12 + 6 unequal charges on the sphere S² with the long-range repulsion −r

18 classical particles lie on the unit sphere in ℝ³: 12 of kind A with charge q = 1 and 6 of kind B with charge q = 2. A pair at chord distance r has the energy qq′ times −r. Enclose the lowest total energy E₀.

Bounds are rounded outwards (lower ones down, upper ones up). Unless stated otherwise, gaps come from the printed bounds, and shares of the gap are rounded so that they add up.

With t = x·y = 1 − r²/2, two unit charges have f(t) = −(2 − 2t)^(1/2). The zonal polynomials of S² are P₁ = t, P₂ = (3t² − 1)/2, P₃ = (5t³ − 3t)/2, P₄ = (35t⁴ − 30t² + 3)/8, … By the addition theorem, Σ_ij z_i z_j P_k(t_ij) ≥ 0 for any weights z.

First take z = q. Then any h = Σ c_k P_k ≤ f with c₁, c₂, … ≥ 0 gives E₀ ≥ [576c₀ − 36h(1)]/2, as Σq = 24 and Σq² = 36. That is the Delsarte–Yudin problem for M = 16 equal particles. If their low multipoles vanished, a particle's partners would have Σ t^j = M⟨t^j⟩ − 1, with the uniform average ⟨t^j⟩, that is −1, 4.3333, −1, 2.2, −1, 1.2857, … The best h of degree m touches f at the nodes t of their Gauss or Radau rule, with weights w, and proves 18 Σ w f. The table uses the unrounded t and w.
m | t (w) | f(t) | lower bound
1 | −1/15 (15) | −1.461 | −394.4
2 | −1 (3.69), 5/21 (11.31) | −2.000, −1.234 | −384.18
3 | −0.617 (7.27), 0.450 (7.73) | −1.798, −1.049 | −381.17
4 | −1 (1.56), −0.374 (7.29), 0.534 (6.15) | −2.000, −1.658, −0.9651 | −380.517
5 | −0.823 (3.53), −0.181 (6.21), 0.575 (5.26) | −1.909, −1.537, −0.9216 | −380.342

A single h touches f at the same t for all pairs, whatever their charges. Instead give pairs of the kinds a and b their own h_ab = c_ab + Σ G_k[a, b] P_k ≤ f. If the matrices G_k are positive semidefinite, each multipole term T_k = ½ Σ_ij q_i q_j G_k[a_i, a_j] P_k(t_ij) is nonnegative, and E is a constant plus Σ_pairs qq′(f − h_ab) + Σ T_k. A certificate of degree 4, checked in interval arithmetic, is
h_AA = −1.34211 + 0.7813 P₁ + 0.162 P₂ + 0.0568 P₃ + 0.018 P₄
h_AB = −1.34362 + 0.7738 P₁ + 0.153 P₂ + 0.0475 P₃ + 0.0118 P₄
h_BB = −1.34601 + 0.7664 P₁ + 0.1445 P₂ + 0.0399 P₃ + 0.0078 P₄
The G_k pass an exact positivity test, with determinants 2.2×10⁻⁵, 0, 1.0×10⁻⁵, 1.2×10⁻⁶. The constant is qq′c_ab for each pair, less ½q² Σ_k G_k[a, a] for each particle:
E₀ ≥ 66 × (−1.34211) + 144 × (−1.34362) + 60 × (−1.34601) − 6 × 1.0181 − 12 × 0.9586 = −380.43294.

Semidefinite programs give the best certificates. The middle columns are the dual optimum's nearest shell with at least 0.05 partners, as t (partners), and are uncertified.
degree | A around A | A around B | B around B | lower bound | seconds
1 | −0.019 (11) | −0.067 (12) | −0.117 (5) | −394.4 | 0.06
2 | 0.305 (8.82) | 0.236 (8.47) | 0.162 (4.11) | −384.12 | 0.1
4 | 0.637 (5.16) | 0.519 (3.97) | 0.405 (2.95) | −380.422 | 0.2
5 | 0.704 (3.98) | 0.549 (3.59) | 0.415 (2.81) | −380.2167 | 0.2
7 | 0.714 (4.33) | 0.581 (2.04) | 0.431 (3.57) | −380.1697 | 0.4
12 | 0.718 (4.21) | 0.578 (2.03) | 0.438 (3.48) | −380.1639 | 0.4
20 | 0.719 (4.21) | 0.577 (2) | 0.438 (3.5) | −380.1636 | 0.6

The best of 800 numerical descents (point group C2) has its nearest pairs in these ranges (up to four in a row).
pairs | t (partners) | energy of all such pairs
A around A | 0.76 to 0.68 (3.67), 0.62 (0.17), 0.35 (0.17), 0.27 to 0.07 (3.33) | −82.373781
A around B | 0.62 to 0.51 (2.67), 0.01 to −0.02 (2.33), −0.11 to −0.15 (0.67), −0.25 to −0.26 (0.67) | −217.779257
B around B | 0.47 to 0.42 (3), −0.4 to −0.43 (1.33), −0.51 (0.33), −1 (0.33) | −79.997661
So −380.1636 ≤ E₀ ≤ −380.1506. Relative to the correlation energy (the 20.15 saved over random positions), the gap is 0.95% with a single h of degree 5, and with matrices 71% at degree 1, 20% at 2, 1.3% at 4, 0.33% at 5, 0.095% at 7, 0.066% at 12 and 0.065% at 20.

From unrounded values, the last gap comes from f − h on AB pairs (20%), T₇ (13%), f − h on AA pairs (11%), T₄ (11%) and other terms, each no larger (45% in all). In the degree-20 certificate, the top eigenvectors of G₁, G₂, …, times the charges, weight a B 1.98, 1.85, 1.59, 1.19, 0.63 times as much as an A, against the charge ratio 2.